Sums of squares for a spin-½ chain of period two with XXZ, ZXZ, YY and ZZ terms

Each cell n ∈ ℤ has two spins ½, with Pauli matrices (Xₙ, Yₙ, Zₙ) and (X′ₙ, Y′ₙ, Z′ₙ), and

H = Σₙ [−XₙX′ₙZₙ₊₁ + 0.5 ZₙX′ₙZₙ₊₁ − 0.75 YₙY′ₙ − 0.5 ZₙZ′ₙ].

Bound the ground-state energy per cell, e, by writing H as a constant plus squares.

Bounds are rounded outwards (lower ones down, upper ones up). Gaps come from the printed numbers.

Term by term, e ≥ −2.75. Anticommuting terms do better: (−X₁X′₁Z₂ + 0.5Z₁X′₁Z₂ − 0.75Y₂Y′₂)² = 1.8125, which leaves −0.5Z₁Z′₁, so e ≥ −0.5 − √1.8125 ≥ −1.847.

A square A†A has a nonnegative mean, and a Pauli string's lies in [−1, 1]. Write ≃ for equality once summed over translates.
A = 10 + Z₂ − 6Y₂Y′₂ − 5X₁X′₁Z₂ + 3Z₁X′₁Z₂ − 3X₂X′₂Z₃ has A†A = 180 + 20Z₂ − 10X₁X′₁ + 6Z₁X′₁ − 120Y₂Y′₂ − 100X₁X′₁Z₂ + 60Z₁X′₁Z₂ − 60X₂X′₂Z₃ − 36Z₂Z′₂Z₃ ≃ 180 + 20Z₁ − 10X₁X′₁ − 120Y₁Y′₁ + 6Z₁X′₁ − 160X₁X′₁Z₂ + 60Z₁X′₁Z₂ − 36Z₁Z′₁Z₂.
B = Z₁ − X′₁ − Z′₁ + 3Z′₁Z₂ − 3Z₁Z₂ has B†B = 21 − 12Z₂ − 2Z₁X′₁ − 20Z₁Z′₁ + 6Z₁X′₁Z₂ + 12Z₁Z′₁Z₂ ≃ 21 − 12Z₁ − 2Z₁X′₁ − 20Z₁Z′₁ + 6Z₁X′₁Z₂ + 12Z₁Z′₁Z₂.
C = Z₂ + Z₁Z₂ + X₁X′₁Z₂ has C†C = 3 + 2Z₁ + 2X₁X′₁.
The summand of H is then ≃ 0.00625 A†A + 0.01875 B†B + 0.03125 C†C − 1.6125 + 0.0375 Z₁ − 0.125 Z₁Z′₁ + 0.0125 Z₁X′₁Z₂, so e ≥ −1.6125 − 0.0375 − 0.125 − 0.0125 = −1.7875.

Matrix-product states of bond dimension χ give e ≤ −1.692 (χ = 2) and −1.7000 (χ = 4 to 32). From its unrounded means, the best has ⟨A†A⟩ = 6.2, ⟨B†B⟩ = 0.165 and ⟨C†C⟩ = 0.455. With their weights these contribute 0.0388 + 0.0031 + 0.0142 = 0.0561 to its excess of about 0.0875 over −1.7875, and the leftover strings the rest. The best product state found has −0.9176, which puts the correlation energy at about 0.7824. Gaps to −1.7000 below are fractions of that.

A semidefinite program finds the best squares built from all strings, of limited length, in a window of sites (ordered 1, 1′, 2, …), with leftover terms of H bounded by their size:

most factors | most sites spanned | window | strings | e ≥ | gap | time
1 | 1 | 4 | 13 | −2.75 | 134% | 0.01 s
1 | 1 | 12 | 37 | −2.75 | 134% | 0.02 s
2 | 2 | 4 | 40 | −1.805 | 13% | 0.03 s
2 | 2 | 10 | 112 | −1.766 | 8.4% | 0.5 s
2 | 3 | 6 | 100 | −1.757 | 7.3% | 0.2 s
3 | 3 | 4 | 112 | −1.804 | 13% | 0.1 s
3 | 3 | 6 | 208 | −1.7082 | 1.0% | 3 s
2 | 3 | 10 | 184 | −1.747 | 6.0% | 4 s

So −1.7082 ≤ e ≤ −1.7000. The lower bound comes from the row (3, 3, 6), by a separate certificate that is not printed. The row (2, 3, 6) falls from −1.757 to −1.776 when the squares may not use XₙY′ₙ anywhere, −1.772 without Zₙ, −1.767 without XₙX′ₙ, −1.767 without YₙZ′ₙ, −1.761 without ZₙX′ₙ, −1.760 without Z′ₙZₙ₊₁, −1.759 without YₙX′ₙ and −1.758 without YₙY′ₙ. Other strings, which it uses no more than these, were not tested.

uncertified mean | best row's optimum | trial state
XₙX′ₙZₙ₊₁ | 0.547 | 0.523
ZₙX′ₙZₙ₊₁ | −0.245 | −0.253
YₙY′ₙ | 0.741 | 0.759
ZₙZ′ₙ | 0.966 | 0.964
Zₙ | −0.531 | −0.536
XₙX′ₙ | −0.718 | −0.736
ZₙX′ₙ | 0.151 | 0.150
ZₙZ′ₙZₙ₊₁ | −0.512 | −0.515